Sum-rule bounds on the frontier π polarizability of chloranil

Chloranil, C₆Cl₄O₂, has the SMILES O=C1C(Cl)=C(Cl)C(=O)C(Cl)=C1Cl, whose order numbers its heavy atoms. It is held planar, with these (y, z) in Å and their images under y → −y and z → −z: O1 (2.67, 0), C2 (1.45, 0), C3 (0.67, 1.28), Cl4 (1.60, 2.70). Ĥ is the Coulomb Hamiltonian of 16 π electrons (104 more are frozen) in 11 orbitals: π₁² π₂² π₃² π₄² π₅² π₆² π₇² π₈² of Hartree–Fock (RHF) in 6-31G, and the lowest 3 of the 4 virtual π combinations closest to the STO-3G space. Its rounded integrals define a finite-basis problem, not the continuum one. Energies are in Eh, with totals counted from E(RHF) = −2214.513 Eh. The Fock levels are π₁ −0.677 (14% each on C2 and C7), π₂ −0.607 (23% each on O1 and O8), π₃ −0.598, π₄ −0.540 (16% each on O1 and O8), π₅ −0.525, π₆ −0.514, π₇ −0.417 (11% each on O1 and O8), π₈ −0.402, π₉ 0.008 (17% each on O1 and O8), π₁₀ 0.155 and π₁₁ 0.194 (30% each on C2 and C7). Percentages are uncertified weights of orbitals on atoms and, below, of vectors in excitations i → a of the RHF determinant (only the largest are listed).

ψ is the lowest of 2335 ¹Ag states (in D₂h). An excited state n, at ω above it, has strength s = |⟨n|Y|ψ⟩|², where Y sums the electrons' coordinates. Bound α_yy = 2Σs/ω, and likewise α_zz, in atomic units, from the sums m_k = Σsωᵏ, which are expectation values in ψ, and a sharp floor under ω. Bounds are rounded outwards. Widths are taken from the printed bounds; other table entries, intermediate steps and diagnostics use unrounded values.

Y takes ψ into 2260 excited ¹B₂u states, as 47% π₇ → π₉, 20% π₈ → π₁₀ and 8.9% π₄ → π₉. The lowest (85% π₇ → π₉) has ω ≥ Δ = 0.301. Both ψ and Δ come from an untimed diagonalization, and are then verified. The sums are m₀ = 11.4298, m₁ = 4.46620, m₂ = 1.91219 and m₃ = 0.944627. Putting every ω at Δ gives Unsöld's α_yy ≤ 2m₀/Δ = 22.860/0.301 ≈ 76.0. The mean is a₁ = m₁/m₀ = 0.39075, so by convexity α_yy ≥ 22.860/0.39075 ≈ 58.5. With the variance b₁² = m₂/m₀ − a₁² ≈ 0.01461, the worst case is a 2×2 matrix with elements a₁, b₁ and a* that has one level at Δ. That needs a* = 0.301 + 0.01461/(0.39075 − 0.301) ≈ 0.4638, so α_yy ≤ 22.860/(0.39075 − 0.01461/0.4638) ≈ 63.7. From m₃ the true element is a₂ ≈ 0.7914, and 22.860/(0.39075 − 0.01461/0.7914) ≈ 61.40 is a lower bound again. In general the sums through m_2k fix k Lanczos steps, and α_yy = 2m₀/(a₁ − b₁²/(a₂ − b₂²/…)). As the derivatives of 1/ω alternate in sign, this is too low when cut off after a_k (Gauss), and too high when closed by the a* that puts a pole at Δ (Radau):
k | a_k | b_k | a* | α_yy ≥ | ≤ | width/middle
1 | 0.3908 | 0.1209 | 0.4638 | 58.5 | 63.7 | 8.5%
2 | 0.7914 | 0.3547 | 0.6850 | 61.40 | 62.34 | 1.5%
3 | 0.9974 | 0.4489 | 0.9459 | 61.98 | 62.19 | 0.34%
4 | 1.395 | 0.5402 | 0.9507 | 62.108 | 62.154 | 0.074%
5 | 1.483 | 0.7238 | 1.285 | 62.134 | 62.147 | 0.021%

The 5 steps take 25 ms. At k = 2, Gauss puts the rounded strengths 10.61 at 0.357 and 0.82 at 0.825, and Radau 5.65 at 0.301, 5.59 at 0.457 and 0.19 at 1.109. The uncertified spectrum's main lines are 4.44 at 0.301 (85% π₇ → π₉), 1.25 at 0.362 (57% π₄ → π₉) and 3.23 at 0.399 (70% π₈ → π₁₀). Radau's pole at Δ gives 60% of its bound, and the real level 47% of α_yy. The upper side has 21% of the unrounded slack. The oscillator strengths sum to 2m₁ = 8.93, against 16 active electrons.

Z takes ψ into 2240 excited ¹B₁u states, as 31% π₈ → π₁₁, 31% π₆ → π₁₀ and 16% π₅ → π₉. The lowest (33% π₈ → π₁₁) has ω ≥ Δ = 0.361. Here m₀ = 3.789, so α_zz ≤ 7.578/0.361 ≈ 21.0, and then:
k | a_k | b_k | a* | α_zz ≥ | ≤ | width/middle
1 | 0.4568 | 0.1312 | 0.5406 | 16.5 | 17.9 | 8.1%
2 | 0.9455 | 0.3151 | 0.6063 | 17.27 | 17.43 | 0.92%
3 | 0.9329 | 0.4243 | 0.9122 | 17.368 | 17.398 | 0.17%

By each table's last row, the difference α_yy − α_zz lies in [44.736, 44.779], and its sign is settled at k = 1. At a frequency ν < 0.301, 2/ω becomes 1/(ω − ν) + 1/(ω + ν). At k = 5, the ν² coefficient of α_yy lies in [515.4, 517.6], and α_yy(ν) in:
ν | k = 1 | k = 2 | k = 5
0.09 | [61.7, 68.9] | [65.4, 67.1] | [66.643, 66.681]
0.18 | [74.2, 92.7] | [81.7, 87.8] | [86.03, 86.40]
0.27 | [111, 270] | [140, 231] | [189, 212]